Free energy of the spin-1 Ising antiferromagnet in a field on the diamond lattice

The infinite diamond lattice has sites A and B in each cell (x,y,z). The bonds are A–B, A–B(−1,0,0), A–B(0,−1,0), A–B(0,0,−1) and their translates, where a bare letter means cell 0. Each site has a spin σ = +1, 0 or −1. The Boltzmann weight has a factor (2/3)^(σᵢσⱼ) for each bond and 3^σᵢ for each site. Z sums these weights on a box of N sites with free boundaries. Bound p = lim (ln Z)/N, which is −βf per site.

Bounds are rounded outwards (lower ones down, upper ones up). Gaps and percentages come from the printed numbers, unless stated otherwise.

Give the states +, 0, − independent probabilities (9/17, 5/17, 3/17) on every site. By Gibbs–Bogoliubov, p is at least any state's entropy plus its mean log weight, here 1.0027 + 0.2491 ln(2/3) + (6/17) ln 3, so p ≥ 1.2894.

Order the sites by z, then y, then x, then letter, and write the weight as a product of one factor W per site, which depends on that site and on a few earlier ones, its shield. Summing over the last site turns its W into a number R(shield), and so on backwards, so each site multiplies Z by between min R and max R. Moving a positive factor from some sites in one W to their translates in another leaves p unchanged, and can make R more even. Each site is numbered 0, and its shield 1, 2, … is the first k of its list, but always includes those before the semicolon, with which it interacts.
A: B(−1,0,0), B(0,−1,0), B(0,0,−1); B(1,−1,0), B(0,1,−1), B(1,0,−1), B(1,1,−1)
B: A; B(1,−1,0), B(0,1,−1), B(1,0,−1), B(−1,0,0), B(1,1,−1), B(2,−1,0)

With nothing moved, only the sites that interact with site 0 matter.
A: W = (2/3)^(σ₀σ₁ + σ₀σ₂ + σ₀σ₃) · 3^σ₀. The 27 sums run from R(+++) = 8/9 + 1 + 9/8 = 217/72 to R(−−−) = 81/8 + 1 + 8/81 = 7273/648.
B: W = (2/3)^(σ₀σ₁) · 3^σ₀, so R(+) = 2 + 1 + 1/2 = 7/2, R(0) = 3 + 1 + 1/3 = 13/3, R(−) = 9/2 + 1 + 2/9 = 103/18.
Hence 217/72 × 7/2 ≤ e^(2p) ≤ 7273/648 × 103/18, and 1.177 ≤ p ≤ 2.082.

At k = 1, move factors from 1 of B to 0 of A; 1 of A to 0 of B; 2 of A to 0 of B and 3 of A to 0 of B.
A: W = (2/3)^(σ₀σ₁ + σ₀σ₂ + σ₀σ₃) · 3^σ₀ · (19/18)^(σ₀²) · (11/9)^(σ₁ + σ₂ + σ₃) · (7/8)^σ₀. The 27 sums run from R(+0−) = 2.771 + 1 + 0.402 = 4.173 to R(+++) = 1.499 + 1.826 + 2.478 = 5.803.
B: W = (2/3)^(σ₀σ₁) · 3^σ₀ · (18/19)^(σ₁²) · (9/11)^(3σ₀) · (8/7)^σ₁, so R(+) = 1.186 + 1.083 + 0.988 = 3.257, R(0) = 1.643 + 1 + 0.609 = 3.252, R(−) = 2.043 + 0.829 + 0.336 = 3.208.
Hence, rounding outwards, 4.172 × 3.208 ≤ e^(2p) ≤ 5.803 × 3.258, and 1.297 ≤ p ≤ 1.470.

Next, arbitrary moved factors are optimized for each side separately, the lower one by a local search. The upper bound is then the Markov entropy decomposition, which replaces the entropy per site by that of a site given its shield. Gaps are relative to Δ = p − 1.0986, the gain over uniformly random states, which is 0.249 at the midpoint of the best bounds.
k | shield states | p ≥ | p ≤ | gap/Δ | time
1 | 30 | 1.307 | 1.421 | 46% | 0.2 s
2 | 36 | 1.311 | 1.389 | 31% | 0.2 s
3 | 54 | 1.319 | 1.383 | 26% | 0.2 s
4 | 162 | 1.336 | 1.359 | 9.2% | 0.3 s
5 | 486 | 1.338 | 1.357 | 7.6% | 0.5 s
6 | 1,458 | 1.342 | 1.353 | 4.4% | 2 s
7 | 4,374 | 1.3429 | 1.3528 | 4.0% | 10 s

Adding B(1,−1,0) for A and B(1,0,−1) for B at k = 4 divides the gap by 2.8. The Bethe approximation, 1.3464, is not excluded by the bounds. At k = 5, the upper bound is 2.082 with nothing moved, 1.421 with one-site factors, 1.360 with pairs and 1.357 with triples, as with all factors. Leaving one site that doesn't interact with site 0 out of a k = 5 shield raises the unrounded upper bound by these shares of Δ: for A, B(1,−1,0) 0.52%, B(0,1,−1) 0.24%; for B, B(1,−1,0) 8.5%, B(0,1,−1) 7.7%, B(1,0,−1) 8.5%, B(−1,0,0) 0.23%.

The local distribution that attains the k = 7 upper bound has, uncertified, ⟨σᵢσⱼ⟩ = −0.088 and ⟨σᵢ⟩ = 0.304, against 0.125 and 0.353 in the product state. With the weight 3^(σᵢ) changed to w^(σᵢ), w = 5/2 gives p ≤ 1.3022 and w = 18/5 gives p ≤ 1.4130. As p is convex in ln w, with slope ⟨σᵢ⟩, chords to p ≥ 1.3429 prove 0.22 ≤ ⟨σᵢ⟩ ≤ 0.39, averaged over sites.